Six strictly correlated electrons in a row of four model atoms

On a continuous line, the density ρ is a sum of normalized peaks, with weights 1 for exp(−1.5|x|), 1 for exp(−|x − 3|), 3 for exp(−|x − 7|) and 1 for exp(−1.5|x − 9|). Pairs at distance d repel with w = 1/d. V is the least mean repulsion of any plan, a joint distribution of the six positions with density ρ.

Bounds on the repulsion are rounded outwards (lower ones down, upper ones up). Gaps come from the printed numbers.

Let N(x) be the mean number to the left of x. For falling, convex w, Seidl's plan is optimal (Colombo, De Pascale and Di Marino): draw t uniformly from (0, 1), and put the electrons where N(x) = t, t + 1, t + 2, t + 3, t + 4 and t + 5. It keeps the count in every interval as steady as whole numbers allow. Here the electrons' territories meet at x = 1.18, 4.45, 6.59, 7.37 and 8.64.

To bound its energy, cut t into K equal slices. Since w is convex, a pair's mean repulsion in a slice is at least w at its mean distance (Jensen), and at most the chord of w there, drawn across all distances that the positions' ranges allow (w at the least, if they are unbounded). For K = 5, with the chords from unrounded positions:
t | ranges of the positions | mean positions | repulsion ≥ | ≤
0 to 0.2 | −∞ to −0.66, 1.18 to 2.13, 4.45 to 5.22, 6.59 to 6.77, 7.37 to 7.56, 8.64 to 8.89 | −1.347, 1.668, 4.853, 6.686, 7.464, 8.772 | 5.36 | 5.85
0.2 to 0.4 | −0.66 to −0.19, 2.13 to 2.74, 5.22 to 5.75, 6.77 to 6.92, 7.56 to 7.79, 8.89 to 9.12 | −0.395, 2.462, 5.501, 6.849, 7.676, 9.005 | 5.70 | 5.90
0.4 to 0.6 | −0.19 to 0.10, 2.74 to 3.16, 5.75 to 6.11, 6.92 to 7.06, 7.79 to 8.06, 9.12 to 9.42 | −0.04, 2.95, 5.94, 6.99, 7.92, 9.26 | 5.83 | 6.01
0.6 to 0.8 | 0.10 to 0.48, 3.16 to 3.68, 6.11 to 6.38, 7.06 to 7.20, 8.06 to 8.35, 9.42 to 9.95 | 0.28, 3.40, 6.25, 7.13, 8.21, 9.65 | 5.81 | 6.02
0.8 to 1 | 0.48 to 1.18, 3.68 to 4.45, 6.38 to 6.59, 7.20 to 7.37, 8.35 to 8.64, 9.95 to ∞ | 0.79, 4.05, 6.49, 7.28, 8.50, 10.75 | 5.51 | 6.21

Averaging over the slices, with the last upper bound standing for V in gap/V:
K | V ≥ | V ≤ | gap/V | time
1 | 5.47 | no bound | – | 0.02 s
2 | 5.59 | 7.84 | 40% | 0.03 s
5 | 5.642 | 5.998 | 6.3% | 0.05 s
20 | 5.662 | 5.694 | 0.56% | 0.2 s
100 | 5.66441 | 5.66706 | 0.047% | 1 s
500 | 5.66464 | 5.66495 | 0.0055% | 6 s

The dual certificate is the Kantorovich potential u, whose slope at x is the leftward force from the other electrons when one is at x. With u(−∞) = 0, uncertified and from unrounded positions:
x | ρ | N(x) | the others | u′ | u
−2 | 0.041 | 0.028 | 1.3, 4.6, 6.6, 7.4, 8.7 | 0.15 | 0.78
−1 | 0.18 | 0.121 | 1.8, 4.9, 6.7, 7.5, 8.8 | 0.20 | 0.96
0 | 0.78 | 0.526 | 3.0, 6.0, 7.0, 8.0, 9.3 | 0.19 | 1.16
1 | 0.24 | 0.960 | 4.3, 6.6, 7.3, 8.6, 11.2 | 0.18 | 1.33
2 | 0.23 | 1.169 | −0.8, 5.1, 6.7, 7.5, 8.9 | 0.07 | 1.42
3 | 0.54 | 1.522 | 0.0, 6.0, 7.0, 8.0, 9.3 | 0.13 | 1.53
4 | 0.26 | 1.890 | 0.7, 6.5, 7.3, 8.5, 10.4 | 0.24 | 1.70
5 | 0.27 | 2.136 | −0.9, 1.9, 6.7, 7.5, 8.8 | 0.44 | 2.02
6 | 0.59 | 2.532 | 0.0, 3.0, 7.0, 8.0, 9.3 | 1.19 | 2.76
7 | 1.5 | 3.516 | 0.0, 3.0, 6.0, 7.9, 9.3 | 0.29 | 4.13
8 | 0.72 | 4.556 | 0.0, 3.1, 6.0, 7.0, 9.3 | −0.82 | 3.22
9 | 0.95 | 5.296 | −0.4, 2.5, 5.5, 6.8, 7.7 | −0.90 | 2.43
10 | 0.24 | 5.813 | 0.5, 3.7, 6.4, 7.2, 8.4 | −0.62 | 1.63
11 | 0.065 | 5.947 | 0.9, 4.2, 6.5, 7.3, 8.6 | −0.33 | 1.17
12 | 0.019 | 5.984 | 1.1, 4.4, 6.6, 7.4, 8.6 | −0.19 | 0.92

Moving the peaks, with their shapes fixed (K = 200):
centres | V ≥ | V ≤
0, 1.5, 3.5, 4.5 | 8.5645 | 8.5659
0, 2.25, 5.25, 6.75 | 6.7586 | 6.7599
0, 4.5, 10.5, 13.5 | 4.45132 | 4.45212
0, 6, 14, 18 | 3.82823 | 3.82889